Weighted clusters for a Kitaev–Γ-type model on the hyperoctagon lattice, K = (−1, −1), Γ = 0.5

Spins 1/2 with Pauli matrices σ = (X, Y, Z) sit on the infinite hyperoctagon lattice (the cubic three-coordinated net (10,3)-a). Its 3D cell has eight sites (A1 to A8), and A6(−1,0,0) is A6 shifted by (−1,0,0) cells. Each cell's twelve bonds form two symmetry classes:
class 1, K₁ = −1: x-bonds A1–A4, A2–A8, A3–A6(−1,0,0), A5–A7; y-bonds A1–A3, A2–A5, A4–A6, A7–A8(1,0,0) (making chains)
class 2, K₂ = −1: z-bonds A1–A2, A3–A8(0,−1,0), A4–A5(0,0,1), A6–A7(0,−1,1) (making dimers)
H = Σ K σᵞᵢσᵞⱼ + Γ Σ (σᵅᵢσᵝⱼ + σᵝᵢσᵅⱼ) counts each bond once, with Γ = 0.5. Here γ is the bond's own axis, and α and β are the other two. Bound the ground-state energy per site, e.

Bounds are rounded outwards (lower ones down, upper ones up). Gaps and percentages come from the printed numbers.

Let k₁, k₂ be the means of ⟨σᵞσᵞ⟩ over each class and g₁, g₂ those of ⟨σᵅσᵝ + σᵝσᵅ⟩ over each class. Then e = −k₁ − 0.5 k₂ + 0.5 g₁ + 0.25 g₂. A symmetry that permutes the bonds' axes permutes X, Y and Z with them, by a rotation that includes time reversal if the permutation is odd. One bond is diagonal in Bell states, with levels 1, 1, −2, 0. Term by term, e ≥ −(3/2) × 2 = −3.0000.

Any state bounds e from above. These repeat a unit along the given cell vectors, perhaps with commuting or disjoint gates on top, so that interval arithmetic can evaluate them on the infinite lattice.
optimized unit | repeated by | e ≤
16 unentangled spins | (1,0,1) (1,0,−1) (0,1,0) | −0.9288
16 spins with 24 commuting gates exp(−iθSᶻSᶻ), one a bond, in local axes | (1,0,1) (1,0,−1) (0,1,0) | −1.2975
one 16-site cluster | (1,0,0) (0,1,0) (0,0,2) | −1.2484
one 16-site cluster joined by four 4-site gates | (1,0,1) (1,0,−1) (0,1,0) | −1.3538

For Anderson's cluster bound, spread one cell's total couplings, −8 for k₁, −4 for k₂, 4 for g₁ and 2 for g₂, over the matching terms in a cluster, to make an operator W. Averaged over its symmetry copies, ⟨W⟩ = 8e in the ground state, so e ≥ λ/8 for its lowest eigenvalue λ. The weights can be tuned, and other terms added with weights that cancel over equivalent places, since neither changes that average. These are five of 32 clusters tried with tuned weights, each the best trade-off of bound and simplicity in its size range, except IV, picked as a weaker contrast:
I, A1 with its three neighbours: A1, A2, A3, A4
II, A1 with two of its three neighbours and four further sites: A1, A3, A4, A5(0,0,1), A8(0,−1,0), A6, A6(−1,0,0)
III, A1 with its three neighbours and four further sites: A1, A2, A3, A4, A5(0,0,1), A8(0,−1,0), A6, A6(−1,0,0)
IV, a class-1 bond with its four neighbours and two further sites: A1, A4, A2, A5(0,0,1), A3, A6, A8, A7(0,0,1)
V, A1 with its three neighbours and six further sites: A1, A2, A3, A4, A5, A8, A5(0,0,1), A8(0,−1,0), A6, A6(−1,0,0)

The table has certified lower bounds on e, with the number of free weights in brackets. The gap is from a row's best bound to the best trial state's energy, relative to that energy's magnitude, 1.3538.
cluster | sites | bonds by class | equal weights | tuned weights | added pair terms | added four-site terms | gap | seconds
I | 4 | 2+1 | −1.6727 | none free | −1.6727 (4) | none free | 24% | <0.1
II | 7 | 4+2 | −1.6428 | −1.6327 (2) | −1.5901 (39) | not run | 17% | 0.9
III | 8 | 4+3 | −1.6730 | −1.6022 (4) | −1.5829 (66) | not run | 17% | 3
IV | 8 | 5+2 | −1.8576 | −1.6420 (4) | −1.6107 (52) | not run | 19% | 10
V | 10 | 6+3 | −1.6214 | −1.5560 (6) | not run | not run | 15% | 3
On V, tuned weights close 24% of the gap from −1.6214. The 7 sites of II beat the 8 of IV by 0.0206.

Number the sites of V from 1 to 10. Each row's terms share its weight evenly.
for | terms | equal weight | mean in a ground state of that W | tuned weight
k₁ | 1–3, 1–4 | −8/3 | 0.420 | −4.8
k₁ | 2–5, 2–6 | −8/3 | 0.617 | −1.6
k₁ | 3–10, 4–9 | −8/3 | 0.618 | −1.6
k₂ | 1–2 | −4/3 | 0.420 | −2.4
k₂ | 3–8, 4–7 | −8/3 | 0.617 | −1.6
g₁ | 1–3, 1–4 | 4/3 | −0.801 | 2.3
g₁ | 2–5, 2–6 | 4/3 | −1.188 | 0.9
g₁ | 3–10, 4–9 | 4/3 | −1.187 | 0.8
g₂ | 1–2 | 2/3 | −0.799 | 1.2
g₂ | 3–8, 4–7 | 4/3 | −1.188 | 0.8
Equal weights let k₁ be 0.420 on 1–3 but 0.618 on the equivalent 3–10. Tuning gives these two terms the weights −2.4 and −0.80, and both means become 0.532 in a mixture of the tuned W's lowest states. With these rounded weights, interval Cholesky factorization proves W ≥ −12.4533, so e ≥ −1.5567. The table's −1.5560 comes from a separate certificate, with the weights tuned to seven decimals.

The best lower bound is the table's entry for V with tuned weights, whose certificate isn't printed. So −1.5560 ≤ e ≤ −1.3538, which is 0.4250 to 0.6272 below the unentangled state's −0.9288. Diagonalizing 16 sites with periods (1,0,1) (1,0,−1) (0,1,0) gives an uncertified −1.3965.
uncertified mean | optimum of cluster V | best trial state | difference × coefficient in e
k₁ | 0.5316 | 0.4684 | 0.0632
k₂ | 0.5314 | 0.4834 | 0.0240
g₁ | −1.0116 | −0.8377 | 0.0870
g₂ | −1.0114 | −0.8999 | 0.0279
The last column adds up to 0.2021, which differs from cluster V's gap of 0.2022 owing to rounding.

Retuning cluster III, without added terms, at other values of Γ gives these bounds, beside its uncertified means:
Γ | e ≥ | k₁ | k₂ | g₁ | g₂
−0.1 | −0.9926 | 0.55 | 0.59 | 0.89 | 1.14
0.1 | −0.9926 | 0.55 | 0.59 | −0.89 | −1.14
0.3 | −1.2924 | 0.55 | 0.57 | −0.97 | −1.11
0.7 | −1.9168 | 0.53 | 0.56 | −1.03 | −1.11
0.9 | −2.2341 | 0.52 | 0.56 | −1.04 | −1.11
1.3 | −2.8736 | 0.51 | 0.55 | −1.05 | −1.11
Used as a trial state at another Γ, the original ground state has energy e + (g₁ + 0.5 g₂)(Γ − 0.5), which can't be below that row's bound. Since e ≤ −1.3538, Γ = 1.3 gives g₁ + 0.5 g₂ ≥ (−2.8736 + 1.3538)/0.8 ≥ −1.900 and Γ = 0.1 gives g₁ + 0.5 g₂ ≤ (−0.9926 + 1.3538)/(−0.4) ≤ −0.903.